Is there a gap in a qubit chain with the moves 010 ↔ 100 and 011 ↔ 101?

Each site of an infinite chain has the states |0⟩, |1⟩, and H = Σhᵢ, where hᵢ acts on 3 consecutive sites as P₁ + P₂ + P₃, with orthogonal projectors on
P₁: |010⟩ + 3|100⟩
P₂: 3|011⟩ − 2|101⟩
P₃: |110⟩
Bound Δ, the infimum of the positive spectrum over all finite defects and domain walls between zero-energy states.

All bounds are rounded outwards (lower ones down, upper ones up). The percentage width comes from the printed bounds, as does the percentage after “at least”, which is rounded down.

The moves conserve the count N(1). Up to period 3, the repeating patterns on which no term acts are 0 and 1.

Upper bounds. H maps a finite defect in such patterns only to other shapes and positions of it, and any positive level among these is at least Δ (z is the Bloch phase per step, tried at ±1). A search of hundreds of defects for low levels gave these examples:
- …111 0 111… only hops, in steps of 1. On it 13H = 26 − 6z − 6z⁻¹. At z = 1 this is 14/13.
- …000 1 000… only hops, in steps of 1. On it 10H = 10 + 3z + 3z⁻¹. At z = −1 this is 2/5.
- …000 111… reaches more than 1000 shapes. Keeping 3, 10, 40, 200, 1000 of them, always adding the narrowest neighbour (widths up to 3, 5, 7, 9, 11), and minimizing ⟨H²⟩/⟨H⟩, which ignores zero modes, gives Δ ≤ 0.543, 0.33713, 0.336349, 0.336340, 0.336340.

On 4 sites, h₁+h₂ splits the strings on which it acts into connected classes:
0010 0100 1000: [[1,3,0], [3,10,3], [0,3,9]]/10, eigenvalues 0, 7/10, 13/10
0011 0101 1001: [[90,−60,0], [−60,53,39], [0,39,117]]/130, characteristic polynomial x(65x² − 130x + 63), eigenvalues 0, (65 − √130)/65, (65 + √130)/65
0110 1010 1100: [[220,−60,0], [−60,53,39], [0,39,247]]/130, characteristic polynomial (x − 2)(130x² − 260x + 49), eigenvalues 0.211, 1.79, 2
0111 1011 1101: [[9,−6,0], [−6,13,−6], [0,−6,17]]/13, characteristic polynomial (x − 1)(169x² − 338x + 81), eigenvalues (13 − 2√22)/13, 1, (13 + 2√22)/13
1110: 1

On 5 sites, h₁+h₂+h₃ has these lowest classes:
00010 00100 01000 10000: [[1,3,0,0], [3,10,3,0], [0,3,10,3], [0,0,3,9]]/10, characteristic polynomial x(x − 1)(50x² − 100x + 41), eigenvalues 0, (10 − 3√2)/10, 1, (10 + 3√2)/10
00011 00101 01001 10001: [[90,−60,0,0], [−60,53,39,0], [0,39,130,39], [0,0,39,117]]/130, characteristic polynomial x(x − 1)(1300x² − 2600x + 1143), eigenvalues 0, 0.652, 1, 1.35
00110 01010 01100 10010 10100 11000: [[220,−60,0,0,0,0], [−60,66,39,39,0,0], [0,39,337,0,−60,0], [0,39,0,130,39,0], [0,0,−60,39,170,39], [0,0,0,0,39,247]]/130, eigenvalues 0.209, 0.796, 1.35, 1.85, …
00111 01011 01101 10011 10101 11001: [[90,−60,0,0,0,0], [−60,143,−60,39,0,0], [0,−60,260,0,−60,0], [0,39,0,207,−60,0], [0,0,−60,−60,93,39], [0,0,0,0,39,247]]/130, eigenvalues 0.321, 0.358, 1.14, 1.82, …
01111 10111 11011 11101: [[9,−6,0,0], [−6,13,−6,0], [0,−6,26,−6], [0,0,−6,17]]/13, characteristic polynomial (x − 1)(169x³ − 676x² + 721x − 162), eigenvalues 0.306, 1, 1.32, 2.37

A short certificate, checked exactly, is M = 0.31{h₁,h₂} + 0.37{h₂,h₃} + 0.32{h₃,h₄} + 0.8{h₁,h₃} + 0.2{h₂,h₄} + {h₁,h₄} + ΣᵢΣ_P aᵢ(P) Pᵢ ≥ 0, where h = ΣP:
projector | a₁, a₂, a₃, a₄ | 1 − Σa
P₁ | 0.3, 0.3, 0.2, 0.06 | 0.14
P₂ | 0.12, 0.28, 0.33, 0.13 | 0.14
P₃ | −0.13, 0.31, 0.45, 0.23 | 0.14
The anticommutators have total weight 1 at each distance up to 3, as in H², and farther terms commute and have products ≥ 0. So the translates of M add up to at most H² − 0.14H, and Δ ≥ 0.14.

Lower bounds. Let εₘ be the least nonzero level of m consecutive terms with open ends. Terms more than 2 apart commute, so their products are ≥ 0, and ‖h‖ ≤ 1. Squaring the block and adding its translates, as Knabe did, then gives Δ ≥ (mεₘ − 2²)/(m − 2), which no length below makes positive. More flexibly, a semidefinite program makes Σᵢⱼhᵢhⱼ/(m − |i − j|) − γΣhᵢ/m + Y⊗1 − 1⊗Y ≥ 0 on the block, where Y acts on the excited states of m − 1 terms, within each class of strings that they connect. Over all translates Y cancels and only distant products are missing, so H² ≥ γH and Δ ≥ γ.
m | largest matrix | εₘ ≥ | in the class of | unknowns in Y | γ | seconds
3 | 6 | 0.2088 | 00110 | 19 | 0.0288 | 0.04
4 | 10 | 0.2052 | 000110 | 75 | 0.3320 | 0.06
5 | 20 | 0.2044 | 0000110 | 271 | 0.33550 | 0.09
6 | 35 | 0.2043 | 00000110 | 973 | 0.336289 | 0.4
7 | 70 | 0.2043 | 000000110 | 3543 | 0.336319 | 6
8 | 126 | 0.2043 | 0000000110 | – | not run | 0.06
9 | 252 | 0.2042 | 00000000110 | – | not run | 0.2

What mattered at m = 6. Each version of that inequality is limited by a worst block state (uncertified), whose products at distance 0, 1, … add up to about the best γ, in units of its energy. With Y = 0 it has ≈0, <1, 1, 10, 37, 52% of its energy on successive terms, whereas Y forces equal shares.
version | % of its energy in the leading parts of h | products by distance | γ
Y = 0 | P₂: 39, P₃: 39, P₁: 22 | 1.000, −0.707, −0.309, 0.001, ≈0, ≈0 | none
no products beyond distance 2 | P₂: 95, P₃: 4, P₁: 1 | 1.000, −0.551, −0.176 | 0.272
full | P₂: 95, P₃: 4, P₁: 1 | 1.000, −0.616, −0.087, 0.037, 0.002, 0.0001 | 0.336289

So 0.336319 ≤ Δ ≤ 0.336340, a width of 0.0062% of the upper bound. The level ε₉ ≤ 0.2043, with ≈0, ≈0, ≈0, ≈0, <1, 1, 9, 37, 53% of its energy on successive terms, lies at least 39% below Δ: the ends put it inside the bulk gap.